Necessary and sufficient conditions for the finite-range well (1 − r²)²/r to bind

In the continuum in three dimensions, H = −∇² − g v(r) (ħ = 1, mass ½), with v(r) = (1 − r²)²/r for r < 1 and v = 0 beyond. For angular momenta ℓ = 0, 1, 3, 4, 5, 7 and 12, bound the coupling at which the first bound state appears.

Bounds and their coefficients are rounded outwards (lower bounds down, sufficient couplings up). The table of lower bounds and the errors come from the printed numbers.

With t = ln r and λ = ℓ + ½, a sector binds exactly when some w(t), which stands for √r times the radial function, has ∫(w′² + λ²w²) dt < g∫q w² dt, where q = r²v. Hölder's inequality and the sharp Sobolev inequality on the line then require g^p I(p) ≥ C(2λ)^(2p−1), with I(p) = ∫q^p dt and C = p^p Γ(p)²/((p − 1)^(p−1) Γ(2p)) (Glaser–Martin–Grosse–Thirring). p = 1 is Bargmann's condition.

I(1) = ∫₀¹ [1 − 2r² + r⁴] dr = 1 − 2/3 + 1/5 = 8/15 ≈ 0.533333, so g ≥ 15λ/4
I(5/4) ≈ 0.338812, so g ≥ 6.1290λ^(6/5)
I(3/2) ≈ 0.221645, so g ≥ 6.9728λ^(4/3)
I(2) = ∫₀¹ [r − 4r³ + 6r⁵ − 4r⁷ + r⁹] dr = 1/2 − 1 + 1 − 1/2 + 1/10 = 1/10 = 0.1, so g ≥ 7.3029λ^(3/2)
I(3) = ∫₀¹ [r² − 6r⁴ + 15r⁶ − 20r⁸ + 15r¹⁰ − 6r¹² + r¹⁴] dr = 1/3 − 6/5 + 15/7 − 20/9 + 15/11 − 6/13 + 1/15 = 1024/45045 ≈ 0.0227328, so g ≥ 6.8164λ^(5/3)
I(4) = ∫₀¹ [r³ − 8r⁵ + 28r⁷ − 56r⁹ + 70r¹¹ − 56r¹³ + 28r¹⁵ − 8r¹⁷ + r¹⁹] dr = 1/4 − 4/3 + 7/2 − 28/5 + 35/6 − 4 + 7/4 − 4/9 + 1/20 = 1/180 ≈ 0.00555556, so g ≥ 6.2850λ^(7/4)
I(6) = ∫₀¹ [r⁵ − 12r⁷ + 66r⁹ − 220r¹¹ + 495r¹³ − 792r¹⁵ + 924r¹⁷ − 792r¹⁹ + 495r²¹ − 220r²³ + 66r²⁵ − 12r²⁷ + r²⁹] dr = 1/6 − 3/2 + 33/5 − 55/3 + 495/14 − 99/2 + 154/3 − 198/5 + 45/2 − 55/6 + 33/13 − 3/7 + 1/30 = 1/2730 ≈ 0.000366300, so g ≥ 5.5777λ^(11/6)
p → ∞ is Hardy's bound. q peaks at r ≈ 0.447, where dq/dr = 1 − 6r² + 5r⁴ vanishes, and q ≤ 0.28622 gives g ≥ 3.4938λ².

The resulting lower bounds on g are:
ℓ | p = 1 | 5/4 | 3/2 | 2 | 3 | 4 | 6 | ∞
0 | 1.87 | 2.66 | 2.767 | 2.58 | 2.14 | 1.86 | 1.56 | 0.873
1 | 5.62 | 9.97 | 11.9 | 13.41 | 13.39 | 12.7 | 11.7 | 7.86
3 | 13.1 | 27.5 | 37.0 | 47.8 | 54.9 | 56.28 | 55.4 | 42.7
4 | 16.8 | 37.2 | 51.8 | 69.7 | 83.6 | 87.3 | 87.90 | 70.7
5 | 20.6 | 47.4 | 67.6 | 94.1 | 116 | 124.1 | 126.99 | 105
7 | 28.1 | 68.7 | 102 | 149 | 195 | 213 | 224.2 | 196
12 | 46.8 | 126 | 202 | 322 | 458 | 522 | 572 | 545

As v never rises, the s wave also needs √g ∫√v dr ≥ π/2 (Calogero–Cohn), and ∫√v dr ≈ 1.60000 gives g ≥ 0.96.

Any trial w gives a sufficient coupling, the left side's integral over the right's. Calogero's has a kink at r = R, and the Sobolev optimizers are smooth.
ℓ = 0: √min(r/R, R/r) with R = 0.34 gives 1/0.30107, or 3.33. √sech(ln(r/0.3)) gives (3π/8)/0.411980, or 2.860.
ℓ = 1: min(r/R, R/r)^(3/2) with R = 0.39 gives 3/0.15763, or 19.1. sech(3 ln(r/0.35)/2) gives 4/0.284002, or 14.09.
ℓ = 3: min(r/R, R/r)^(7/2) with R = 0.43 gives 7/0.077884, or 89.9. sech³(7 ln(r/0.38)/6) gives (64/5)/0.2240113, or 57.14.
ℓ = 4: min(r/R, R/r)^(9/2) with R = 0.44 gives 9/0.061683, or 146.0. sech³(3 ln(r/0.4)/2) gives (576/35)/0.183992, or 89.45.
ℓ = 5: min(r/R, R/r)^(11/2) with R = 0.44 gives 11/0.050979, or 216. sech⁵(11 ln(r/0.4)/10) gives (512/21)/0.190364, or 128.08.
ℓ = 7: min(r/R, R/r)^(15/2) with R = 0.44 gives 15/0.037740, or 398. sech⁸(15 ln(r/0.41)/16) gives (98304/2431)/0.177798, or 227.5.
ℓ = 12: min(r/R, R/r)^(25/2) with R = 0.44 gives 25/0.022802, or 1097. sech⁸(25 ln(r/0.43)/16) gives (163840/2431)/0.1127593, or 597.7.

A validated node count gives the true thresholds, and relative errors are measured from the middle of its interval. The table has them for the better upper bound and for the best finite p above. Its last columns share out the latter's loss, unless that is negligible, between the two inequalities, in the true state (uncertified).
ℓ | between | upper bound's error | p | its error | Hölder's share | Sobolev's
0 | 2.8454 and 2.8455 | 0.51% | 3/2 | 2.8% | 86% | 14%
1 | 13.916 and 13.917 | 1.2% | 2 | 3.6% | 75% | 25%
3 | 56.908 and 56.909 | 0.41% | 4 | 1.1% | 74% | 26%
4 | 88.826 and 88.827 | 0.70% | 6 | 1.0% | 61% | 39%
5 | 127.709 and 127.710 | 0.29% | 6 | 0.56% | 69% | 31%
7 | 226.40 and 226.41 | 0.48% | 6 | 0.97% | 65% | 35%
12 | 595.35 and 595.36 | 0.39% | 6 | 3.9% | 56% | 44%